Extending a lower bound as orbitals are added: 8 electrons in 6 orbitals of dimethyl peroxide with its C1–O2–O3–C4 dihedral at 180°

Dimethyl peroxide (C₂H₆O₂, SMILES COOC, with its heavy atoms numbered from the left), turned about its O2–O3 bond so that the dihedral C1–O2–O3–C4 is 180° (from 113°). Bond lengths in Å: C1–O2 1.40; O2–O3 1.42. We keep 8 electrons in 6 localized RHF/6-31G orbitals, and freeze the other 26. Filled in the mean field: 1 = σ(C1–O2), 2 = σ(O2–O3), 3 = p(O2), 4 = p(O3). Empty: 5 = σ*(O2–O3), 6 = σ*(C1–O2).

Let a_p and b_p remove an up and a down electron from orbital p, and E_pq = a_p†a_q + b_p†b_q. Then H = Σ h_pq E_pq + ½ Σ (pq|rs) (E_pq E_rs − δ_qr E_ps) is defined by these rounded integrals, with h_pq = h_qp and (pq|rs) = (qp|rs) = (rs|pq). Any others are set to zero. That can drop small repulsion integrals, apart from their mean field, which we add to h. With that and the rounding, this H is only a model of the active space. Energies are in millihartree.
h11 = −4686, h22 = −4746, h33 = −4332, h44 = −3690, h55 = −4075, h66 = −3125, h12 = −297, h15 = −122, h16 = 747, h25 = −292, h26 = −62, h34 = −83, h56 = 3
(11|11) = 827, (11|22) = 510, (11|33) = 657, (11|44) = 304, (11|55) = 523, (11|66) = 686, (22|22) = 717, (22|33) = 564, (22|44) = 564, (22|55) = 696, (22|66) = 430, (33|33) = 791, (33|44) = 331, (33|55) = 579, (33|66) = 546, (44|44) = 791, (44|55) = 579, (44|66) = 270, (55|55) = 719, (55|66) = 443, (66|66) = 652
(12|12) = 32, (13|13) = 64, (15|15) = 30, (16|16) = 176, (23|23) = 29, (24|24) = 29, (25|25) = 226, (26|26) = 17, (35|35) = 27, (36|36) = 25, (45|45) = 27, (56|56) = 19
(11|12) = 14, (11|15) = 11, (11|16) = −116, (11|25) = 161, (11|26) = −20, (11|34) = −3, (11|56) = 10, (22|12) = 48, (22|15) = 35, (22|16) = −120, (22|26) = 15, (22|34) = 5, (33|12) = 22, (33|15) = 11, (33|16) = −180, (33|25) = 185, (33|26) = 12, (33|56) = 24, (44|12) = 24, (44|15) = 20, (44|16) = −39, (44|25) = −185, (44|26) = 18, (44|56) = −14, (55|12) = 36, (55|15) = 26, (55|16) = −135, (55|26) = 19, (55|56) = 4, (66|12) = −4, (66|16) = −28, (66|25) = 126, (66|26) = −19, (66|34) = −3, (66|56) = 13
(12|15) = 29, (12|16) = −20, (12|25) = 7, (12|26) = −12, (12|56) = −19, (13|23) = 17, (13|24) = 7, (13|35) = 13, (13|36) = −33, (15|16) = −8, (15|25) = 3, (15|26) = −15, (15|56) = −21, (16|25) = −72, (16|26) = −18, (16|56) = −10, (23|24) = 9, (23|35) = 26, (23|36) = −6, (23|45) = −4, (24|35) = 4, (24|45) = −26, (25|26) = −4, (25|56) = 18, (26|56) = 15, (35|36) = −4

We have numbered the empty orbitals roughly in order of falling occupation, from a preliminary diagonalization of the whole active space. We begin with orbitals 1 to 5, dropping every term of H that has another, and then bring back orbital 6. H, E₀, the operators and the sums over orbitals always refer to the orbitals kept so far.

E₀ is the lowest energy of this finite-basis H for 8 electrons with total spin 0. ⟨H⟩ is linear in the moments γ_pq = ⟨E_pq⟩ and Γ(pq|rs) = ⟨E_pq E_rs⟩ − δ_qr γ_ps, the spin-free one- and two-electron reduced density matrices (RDMs). As H is real, we can take the state to be real, with γ_pq = γ_qp and Γ(pq|rs) = Γ(rs|pq) = Γ(qp|sr). Minimizing ⟨H⟩ over all values of the moments that meet a chosen set of necessary conditions is a semidefinite program, and gives a lower bound (the variational 2-RDM method, or bootstrap).

Our operators are the excitations E_pq, the triplet excitations M_pq = √6 b_p†a_q, the singlet pairs S_pq = b_q a_p + b_p a_q, the triplet pairs T_pq = √6 a_q a_p, the hole pairs S† and T†, and c_p = √2 a_p and c†. The square roots only clear fractions. Averaging a state over all directions of its spin leaves γ and Γ unchanged, so we always do so, for trial states too. Then γ and Γ determine the averages of our operators' products. Normal ordering gives
⟨E_pq†E_rs⟩ = δ_pr γ_qs + Γ(qp|rs)
⟨M_pq†M_rs⟩ = 3δ_pr γ_qs − Γ(qp|rs) − 2Γ(qs|rp)
⟨S_pq†S_rs⟩ = Γ(pr|qs) + Γ(ps|qr)

The N-representability conditions that we impose are:
- Sum rules, two for the number of electrons and one for the total spin: Σ γ_pp = 8, Σ_r Γ(pq|rr) = 7γ_pq and Σ_r Γ(pr|rq) = −2γ_pq.
- Box bounds: 0 ≤ γ_pp ≤ 2, 0 ≤ Γ(pp|qq) ≤ 4, and any other γ is within ±1 and Γ within ±2.
- ⟨A†A⟩ ≥ 0 for each single operator A above.
- The square O†O has ⟨O†O⟩ ≥ 0 for every real combination O of the operators in a chosen basis, so that their moment matrix ⟨A†B⟩ is positive semidefinite. It has a block for each type of operator, and the constant 1 counts as type E. Complete blocks give the P (S, T), Q (S†, T†) and G (E, M) conditions. With only two holes, as at the start, Q alone would already be exact.

This H is small enough to diagonalize, so we do that first. To make a trial state, we take the main kets of the exact lowest state, and optimize and round their amplitudes. This trial state, which we don't normalize, gives an upper bound. In its kets, pq creates the singlet pair a_p†b_q† + a_q†b_p†, and pp creates a_p†b_p†.
ψ = 500|11 22 33 44⟩ − 73|11 33 44 55⟩ − 11|11 22 33 55⟩ − 11|11 22 44 55⟩ − 6|22 33 44 55⟩ − 5|12 33 44 55⟩ − 4|11 22 34 55⟩
Its energy is U ≈ −20404.387, and its correlation energy, counted from its first ket, is 34. The orbitals hold 2.00, 1.96, 2.00, 2.00 and 0.04 electrons. By the gap we mean U minus the lower bound, and by a gain or loss a rise or fall of the lower bound. We also solve with complete blocks beforehand, and use that bound and E₀ to judge our progress and decide when to stop.

We start with these operators in the basis:
Complete blocks: S†, T†
The bound is then −20404.394.

At each step we look for single operators or small groups that would rule out the current minimizer, and shortlist them, mainly by cheap estimates that use ψ. We try each candidate by solving again, and keep the one that raises the bound most per operator. Those that we show or work through are picked afterwards: the winner, and a sample that favours large gains and violations. Choices are made before rounding, and ties or very near ties are broken arbitrarily. Gains, losses and computed bounds follow from the rounded gaps, so a very small gain or loss shows as zero. Moments, matrix entries, weights and other diagnostics are each rounded from unrounded values, so they can disagree in the last digits, or show as zero when small. Numbers are computed in floating point unless they are called proved. Proved bounds are rounded outwards, and the windows between them come from the printed numbers, as do percentages. By the minimizer we mean the optimal moments, taken near their analytic centre if they aren't unique.

We add nothing here, and accept this gap against the 0.007 that complete blocks would leave. We try removing each operator in turn, and drop T13†, which adds little. The gap is then 0.007.

The sum-of-squares certificate for the conditions that we chose, rounded to rational numbers and verified in exact arithmetic, proves E₀ ≥ −20404.394.

With the trial state, we have proved −20404.394 ≤ E₀ ≤ −20404.386, a window of 0.008, or 0.024% of ψ's correlation energy. Our earlier diagonalization gave E₀ ≈ −20404.3939, so the lower bound is off by 0.0001 and the upper by 0.0079.

Now bring back orbital 6, σ*(C1–O2). That can lower E₀, so the last lower bound need not hold.

As before, we first diagonalize H, solve with complete blocks, and make a trial state:
ψ = 500|11 22 33 44⟩ − 71|11 33 44 55⟩ − 40|22 33 44 66⟩ − 11|11 22 33 55⟩ − 11|11 22 44 55⟩ + 9|16 25 33 44⟩ − 7|11 22 44 66⟩ − 7|12 33 44 66⟩ + 7|33 44 55 66⟩ − 6|12 33 44 56⟩ − 6|22 33 44 55⟩ − 5|12 33 44 55⟩ − 4|11 22 34 55⟩ − 4|11 33 44 66⟩ + 4|16 22 33 44⟩ + 2|11 33 44 56⟩
Its energy is U ≈ −20425.252, and its correlation energy, counted from its first ket, is 55. The orbitals hold 1.98, 1.96, 2.00, 2.00, 0.04 and 0.02 electrons.

With the basis that we have, the bound is −25246.

No operator in the basis acts on the new orbital yet. So for as long as box bounds account for over 30% of the gap, we try whole classes of operators that do, and keep the class that gains most per operator if it closes at least a fifth of the gap. The gap is 4821.
The off-diagonal moments that lower the minimizer's energy most, relative to ψ, are Γ(25|44) = 2 (0.00 in ψ; coefficient −370 in ⟨H⟩, counting every term with this moment), Γ(16|33) = 2 (0.03 in ψ; coefficient −360 in ⟨H⟩) and γ12 = 1 (0.01 in ψ; coefficient −594 in ⟨H⟩).
add | gain
E16, E26, E36, E46, E56 | 444
E16, E26, E36, E46, E56, E61, E62, E63, E64, E65, E66 | 1590
E61, E62, E63, E64, E65 | 18
M16, M26, M36, M46, M56 | 518
M16, M26, M36, M46, M56, M61, M62, M63, M64, M65, M66 | 1745
M61, M62, M63, M64, M65 | 306
S16, S26, S36, S46, S56, S66 | 1160
S16†, S26†, S36†, S46†, S56†, S66† | 3367
T16, T26, T36, T46, T56 | 21
T16†, T26†, T36†, T46†, T56† | 397
We keep S16†, S26†, S36†, S46†, S56† and S66†.

The dual solution is a certificate: it writes ⟨H⟩ as the bound plus nonnegative terms, such as weighted squares. A term's slack is its value in ψ, so the slacks add up to the gap and show where the bound, or ψ, falls short. In a tight certificate, an operator's square can therefore have a large weight only if the operator nearly annihilates ψ. A certificate's split into squares isn't unique, so squares that we quote in different places can come from different splits.

The gap is 1454.
Terms with most slack, taking at most one from each block: 134(2 − Γ(14|46)) has 270; 106(2 + Γ(12|56)) has 214.
Off the diagonal, the energy is lowered most by Γ(16|33) = 2 (0.03 in ψ; coefficient −360 in ⟨H⟩), Γ(16|55) = 2 (0.00 in ψ; coefficient −270 in ⟨H⟩) and Γ(16|52) = 1.96 (−0.02 in ψ; coefficient −144 in ⟨H⟩).
add | gain
E16, E26, E36, E46, E56 | 89
E16, E26, E36, E46, E56, E61, E62, E63, E64, E65, E66 | 135
E61, E62, E63, E64, E65 | 45
M16, M26, M36, M46, M56 | 86
M16, M26, M36, M46, M56, M61, M62, M63, M64, M65, M66 | 142
M61, M62, M63, M64, M65 | 7
S16, S26, S36, S46, S56, S66 | 55
T16, T26, T36, T46, T56 | 81
T16†, T26†, T36†, T46†, T56† | 1246
We keep T16†, T26†, T36†, T46† and T56†.

In tables, O combines the new operators, and perhaps some already in the basis, so that its square has a negative average at the minimizer.

Steps 1 to 8, showing only what we keep:
step | gap | add | O | ⟨O†O⟩ | in ψ | gain
1 | 208.1 | T13† | T13† + T35† | −3.5 | <0.01 | 42.3
2 | 165.8 | M56, M65 | M56 − M65 | −11 | 0.2 | 29.6
3 | 136.2 | M26 | M56 − 0.9 M26 | −0.76 | 0.052 | 27.0
4 | 109.2 | M55 | M55 + M56 | −5.1 | 0.06 | 12.8
5 | 96.4 | M16 | M16 + M55 | −0.67 | 0.048 | 17.2
6 | 79.2 | E16, E25, E52, E61 | E16 − E25 − 0.4 E52 + 0.4 E61 | −0.89 | 0.24 | 47.7
7 | 31.5 | M61 | M16 + 0.4 M55 − 0.1 M61 | −0.079 | 0.0057 | 7.2
8 | 24.29 | M25 | M56 − 0.8 M25 | −0.27 | 0.12 | 2.60

If a square averages to −v at the minimizer, forcing it up to zero should raise the bound by about kv²/2, where k is its stiffness. A new operator often gains more than that, since it allows other squares too. One extra solve gives the stiffness of every square: 1/k = gᵀ(∇²Φ)⁻¹g, where g is the gradient of that average with respect to the independent moments, and Φ = −μ Σ log det is the interior-point solver's barrier, summed over the blocks and scalar inequalities, at the central path's point with μ = gap/200.

Step 9. The gap is 21.69. We try 30 candidates, and show 13.
Terms with most slack: the square of S16† − 0.29 S26† + 0.27 S12† − 0.22 S22† + … with weight 254 has 4.0; the square of M56 − 0.49 M26 + 0.29 M16 + 0.15 M55 + … with weight 74 has 3.9.
(a) The minimizer has Γ(22|55) = 0.09 (0.01 in ψ) and Γ(26|55) = −0.05 (0.00 in ψ; coefficient 38 in ⟨H⟩). For A = M25, B = M65 and C = M52,
⟨A†A⟩ = 3γ55 − 2Γ(22|55) − Γ(25|52) = 0.159
⟨A†B⟩ = −Γ(25|56) − 2Γ(26|55) = 0.120, ⟨B†B⟩ = 3γ55 − 2Γ(55|66) − Γ(56|65) = 0.15
⟨A†C⟩ = −3Γ(25|25) = 0.95, ⟨B†C⟩ = −3Γ(25|65) = 0.00, ⟨C†C⟩ = 3γ22 − 2Γ(22|55) − Γ(25|52) = 5.68
So O = A − 0.5B − 0.2C has ⟨O†O⟩ = −0.076, against 0.053 in ψ.
Adding M52 would give the enlarged matrix the lowest eigenvalue −0.088, whose eigenvector's square has stiffness 1100, which suggests a gain of 4.3. It gains 2.56.
(b) The minimizer has Γ(44|66) = 0.09 (0.03 in ψ) and Γ(44|56) = 0.032 (0.002 in ψ; coefficient −28 in ⟨H⟩). For A = M46 and B = M45,
⟨A†A⟩ = 3γ66 − 2Γ(44|66) − Γ(46|64) = 0
⟨A†B⟩ = 3γ56 − 2Γ(44|56) − Γ(45|64) = −0.10, ⟨B†B⟩ = 3γ55 − 2Γ(44|55) − Γ(45|54) = 0.05
So O = A + 0.8B has ⟨O†O⟩ = −0.13, against 0.002 in ψ.
Adding M45 and M46 would give eigenvalue −0.081 and stiffness 120, so we expect 0.39. They gain 0.47, though neither helps alone.
(c) The minimizer has Γ(16|66) = −0.05 (0.00 in ψ; coefficient −56 in ⟨H⟩) and Γ(56|66) = −0.019 (0.001 in ψ; coefficient 26 in ⟨H⟩). For A = M66, B = M16 and C = M56,
⟨A†A⟩ = 3γ66 − 3Γ(66|66) = 0.09
⟨A†B⟩ = −3Γ(16|66) = 0.15, ⟨B†B⟩ = 3γ66 − 2Γ(11|66) − Γ(16|61) = 0.11
⟨A†C⟩ = −3Γ(56|66) = 0.06, ⟨B†C⟩ = −2Γ(15|66) − Γ(16|65) = −0.02, ⟨C†C⟩ = 3γ66 − 2Γ(55|66) − Γ(56|65) = 0.02
So O = A − 0.9B − 0.8C has ⟨O†O⟩ = −0.20, against 0.067 in ψ.
Adding M66 would give eigenvalue −0.12 and stiffness 140, so we expect 1.0. It gains 2.36.
Gains from other candidates: E15 → 0.88; E26, E55 and E66 → 6.24; E55 → 2.35; E66 → 1.77; M11 → 0.39; M12 → 0.75; M15 → 2.02; M33 → 0.25; M44 → 0.55; S16, S26 and S66 → 3.41.
We keep M52, which moves an electron from σ(O2–O3) to σ*(O2–O3) and flips its spin. To see why M25 and M52 go together, note that M25|11 33 44 55⟩ = −M52|11 22 33 44⟩. These kets have amplitudes −71 and 500 in ψ, so they cancel in M25 − 0.14 M52. Its square averages to 0.0017 in ψ, against 0.12 for M25 alone. The new certificate has M52 in the square of M25 − 0.51 M65 + 0.3 M26 − 0.15 M52 + …, with weight 32.

Step 10. The gap is 19.13. We try 30 candidates, and show 10.
Slack in each block or other part of the certificate, leaving out any that rounds to zero: E 2.0, M 6.0, S† 8.8, T† 2.3.
(a) The minimizer has Γ(15|65) = 0.042 (0.00 in ψ; coefficient −42 in ⟨H⟩), Γ(55|66) = 0.070 (0.00 in ψ), Γ(11|55) = 0.16 (0.09 in ψ), γ55 = 0.099, γ66 = 0.053, Γ(15|51) = −0.07 and Γ(56|65) = 0.01. For O = M56 + 0.9 M15,
⟨O†O⟩ = [3γ66 − 2Γ(55|66) − Γ(56|65)] + 0.81[3γ55 − 2Γ(11|55) − Γ(15|51)] − 5.4Γ(15|65) = 0.009 + 0.038 − 0.227 = −0.180, against 0.051 in ψ.
Adding M15 would give eigenvalue −0.13 and stiffness 100, so we expect 0.85. It gains 1.66.
(b) The minimizer has Γ(16|66) = −0.053 (0.00 in ψ; coefficient −56 in ⟨H⟩), γ11 = 1.96, γ16 = 0.00, Γ(16|16) = −0.22, Γ(16|61) = −0.014 and Γ(66|66) = 0.019. For O = E16 + 0.6 E66 + 0.1 E61,
⟨O†O⟩ = [γ66 + Γ(16|61)] + 0.36[γ66 + Γ(66|66)] + 0.01[γ11 + Γ(16|61)] + 1.2Γ(16|66) + 0.2Γ(16|16) + 0.12[γ16 + Γ(16|66)] = 0.039 + 0.026 + 0.019 − 0.064 − 0.044 − 0.006 = −0.030, against 0.017 in ψ.
Adding E66 would give eigenvalue −0.032 and stiffness 1800, so we expect 0.92. It gains 2.19.
Gains from other candidates: E55 → 1.78; E55 and E66 → 3.04; M21 → 1.90; M22 → 1.04; M33 → 0.27; M44 → 0.57; M66 → 1.75; S16 and S66 → 2.02.
We keep E66, which counts the electrons in σ*(C1–O2). The new certificate has E66 in the square of E16 + 0.24 E66 + 0.1 E61 − 0.06 E52 + …, with weight 187.

Step 11. The gap is 16.94. We try 30 candidates, and show 11.
(a) The minimizer has Γ(15|65) = 0.074 (0.00 in ψ; coefficient −42 in ⟨H⟩), γ55 = 0.07, γ66 = 0.04, Γ(11|55) = 0.11, Γ(15|51) = −0.06, Γ(55|66) = 0.05 and Γ(56|65) = 0.01. For O = M56 + 0.9 M15,
⟨O†O⟩ = [3γ66 − 2Γ(55|66) − Γ(56|65)] + 0.81[3γ55 − 2Γ(11|55) − Γ(15|51)] − 5.4Γ(15|65) = 0.01 + 0.04 − 0.40 = −0.35, against 0.051 in ψ.
Adding M15 would give eigenvalue −0.19 and stiffness 73, so we expect 1.3. It gains 1.59.
(b) The minimizer has Γ(11|66) = 0.02, Γ(12|62) = −0.01, Γ(16|61) = 0.00, Γ(22|22) = 1.94, Γ(25|25) = −0.29 and Γ(55|55) = 0.04. For O = S55 − 0.9 S16 + 0.1 S22,
⟨O†O⟩ = 2Γ(55|55) + 0.81[Γ(11|66) + Γ(16|61)] + 0.02Γ(22|22) − 3.6Γ(15|65) + 0.4Γ(25|25) − 0.36Γ(12|62) = 0.08 + 0.02 + 0.04 − 0.27 − 0.12 + 0.00 = −0.25, against 0.018 in ψ.
Adding S16, S22 and S55 would give eigenvalue −0.14 and stiffness 160, so we expect 1.6. They gain 1.35.
Gains from other candidates: E11 and E44 → 1.22; E15 → 0.32; E15 and E56 → 1.62; E22 → 0.50; E55 → 0.85; M12 → 0.33; M21 → 0.67; M51 → 0.52; S16 and S55 → 0.89.
We keep M15, which moves an electron from σ*(O2–O3) to σ(C1–O2) and flips its spin. Since M15 puts an electron into the nearly full σ(C1–O2), it nearly annihilates ψ, and its square averages to only 0.0078 there. The new certificate has M15 in the square of M25 + 0.85 M56 − 0.8 M26 + 0.54 M15 + …, with weight 13, and its cross terms with M15 supply −35 of the coefficient −42 of Γ(15|65) in ⟨H⟩.

Step 12. The gap is 15.35. We try 30 candidates, and show 7.
Terms with most slack: the square of S11† − 0.73 S12† + 0.73 S16† + 0.51 S33† + … with weight 58 has 3.7; the square of M56 − 0.39 M26 + 0.32 M16 + 0.12 M55 + … with weight 68 has 3.5; the square of E16 − 0.64 E25 + 0.19 E66 − 0.16 E52 + … with weight 247 has 1.5.
add | lowest eigenvector of the enlarged matrix | eigenvalue −v | eigenvector's square in ψ | k | kv²/2 | gain
1 | E16 + 0.3 E66 + 0.1 E61 − 0.08 + … | −0.0059 | 0.0077 | 40000 | 0.70 | 0.99
E26, E55 | 0.6 E26 − 0.6 E16 − 0.4 E66 + 0.3 E55 + … | −0.023 | 0.015 | 3000 | 0.79 | 1.94
E55 | 0.8 E16 + 0.4 E66 − 0.3 E55 + 0.3 E25 + … | −0.013 | 0.016 | 4100 | 0.35 | 0.88
M44 | 0.8 M56 + 0.3 M44 − 0.3 M26 + 0.2 M25 + … | −0.0073 | 0.031 | 860 | 0.02 | 0.14
M51 | 0.7 M26 − 0.5 M56 − 0.3 M15 + 0.06 M51 + … | −0.023 | 0.025 | 2900 | 0.77 | 0.93
M62 | 0.6 M16 − 0.5 M26 + 0.4 M15 + 0.07 M62 + … | −0.026 | 0.034 | 1100 | 0.37 | 0.96
S11, S66 | S66 + 0.1 S11 | −0.030 | 0.0064 | 810 | 0.36 | 0.51
We keep the constant.

Step 13. The gap is 14.36. We try 30 candidates.
As a check, we then solve for each operator not yet in block E, with these gains: E11 → 1.51; E12 → 0.09; E13 → 0.00; E14 → 0.00; E15 → 0.31; E21 → 0.14; E22 → 0.01; E23 → 0.00; E24 → 0.00; E26 → 0.41; E31 → 0.00; E32 → 0.00; E33 → 0.12; E34 → 0.21; E35 → 0.00; E36 → 0.00; E41 → 0.00; E42 → 0.00; E43 → 0.03; E44 → 0.90; E45 → 0.00; E46 → 0.00; E51 → 0.27; E53 → 0.00; E54 → 0.00; E55 → 0.71; E56 → 0.25; E62 → 1.20; E63 → 0.00; E64 → 0.00; E65 → 0.06.
The best of these is also the best of our candidates. We keep E11, which counts the electrons in σ(C1–O2). The sum E11 + E66 counts the electrons in σ(C1–O2) and σ*(C1–O2) together, and that number fluctuates much less than its parts: its variance is 0.0022 in ψ, against 0.029 for E11 alone. The new certificate has E11 in the square of E16 + 0.61 E25 + 0.41 E66 + 0.36 E11 + 0.03 E52 − 0.76 + …, with weight 232, and its cross terms with E11 supply 108 of the coefficient 322 of Γ(11|25) in ⟨H⟩.

Step 14. The gap is 12.85. We try 29 candidates, and show 11.
Slack by part: E 1.4, M 4.2, S† 6.1, T† 1.2.
(a) The minimizer has Γ(55|66) = 0.05 (0.00 in ψ) and Γ(36|54) = −0.015 (0.000 in ψ; coefficient 0 in ⟨H⟩). For A = M56, B = M43 and C = M26,
⟨A†A⟩ = 3γ66 − 2Γ(55|66) − Γ(56|65) = 0.008
⟨A†B⟩ = −Γ(34|56) − 2Γ(36|54) = 0.035, ⟨B†B⟩ = 3γ33 − 2Γ(33|44) − Γ(34|43) = 0.045
⟨A†C⟩ = −2Γ(25|66) − Γ(26|65) = 0.012, ⟨B†C⟩ = −2Γ(24|36) − Γ(26|34) = −0.021, ⟨C†C⟩ = 3γ66 − 2Γ(22|66) − Γ(26|62) = 0.05
So O = A − 0.7B − 0.4C has ⟨O†O⟩ = −0.032, against 0.047 in ψ.
Adding M43 would give eigenvalue −0.027 and stiffness 170, so we expect 0.06. It gains 0.09.
(b) The minimizer has γ66 = 0.0389 (0.017 in ψ), Γ(11|33) = 3.924 (3.96 in ψ), γ11 = 1.9723, γ33 = 1.9884, Γ(11|11) = 1.969, Γ(11|66) = 0.0257, Γ(33|33) = 1.984, Γ(33|66) = 0.0554 and Γ(66|66) = 0.016. For O = E66 + 0.8 E11 + 0.65 E33 − 2.9,
⟨O†O⟩ = [γ66 + Γ(66|66)] + 0.64[γ11 + Γ(11|11)] + 0.4225[γ33 + Γ(33|33)] + 8.41 + 1.6Γ(11|66) + 1.3Γ(33|66) − 5.8γ66 + 1.04Γ(11|33) − 4.64γ11 − 3.77γ33 = 12.6657 (diagonal) − 12.6793 (cross terms) = −0.0136, against 0.0034 in ψ.
Adding E33 would give eigenvalue −0.0046 and stiffness 28000, so we expect 0.30. It gains 2.38.
Gains from other candidates: E22, E26 and E55 → 3.51; E26 → 0.51; E51 → 0.34; E56 → 0.29; E62 → 1.50; M11 and M22 → 1.44; M21 → 0.19; M62 → 0.84; M66 → 0.13.
We keep E33, which counts the electrons in p(O2).

With 29 operators added, the gap is 10.47. We stop here to keep the program small. We try removing each operator in turn, but drop none.

The sum-of-squares certificate for the conditions that we chose, rounded to rational numbers and verified in exact arithmetic, proves E₀ ≥ −20435.73. These are some of its main squares:
weight | operator | slack
446 | E16 + 0.32 E66 + 0.26 E11 − 0.5 + … | 0.7
386 | E25 + 0.46 E11 + 0.46 E66 − 1.65 + … | 0.5
155 | S11† − 0.21 S16† + 0.1 S33† + 0.1 S66† + … | 1.0
51 | M25 + 0.16 M15 − 0.14 M52 − 0.12 M65 + … | 0.2
33 | M16 + 0.39 M56 + 0.14 M26 + 0.09 M65 + … | 0.3
The sum E11 + E66 counts the electrons in σ(C1–O2) and σ*(C1–O2) together, and that number fluctuates much less than its parts: its variance is 0.0022 in ψ, against 0.031 for E66 alone.

With the trial state, we have proved −20435.73 ≤ E₀ ≤ −20425.25, a window of 10.48, or 19% of ψ's correlation energy. Our earlier diagonalization gave E₀ ≈ −20425.55, so the lower bound is off by 10.18 and the upper by 0.30.

Here is a summary, with the gaps that complete blocks would leave, alone and with the T1 and T2 conditions (⟨O†O + OO†⟩ ≥ 0 for every cubic O):
orbitals | operators kept | gap | with P, Q and G | with T1 and T2 too
5 | 24 | 0.007 | 0.007 | 0.007
6 | 53 | 10.47 | 2.137 | 0.314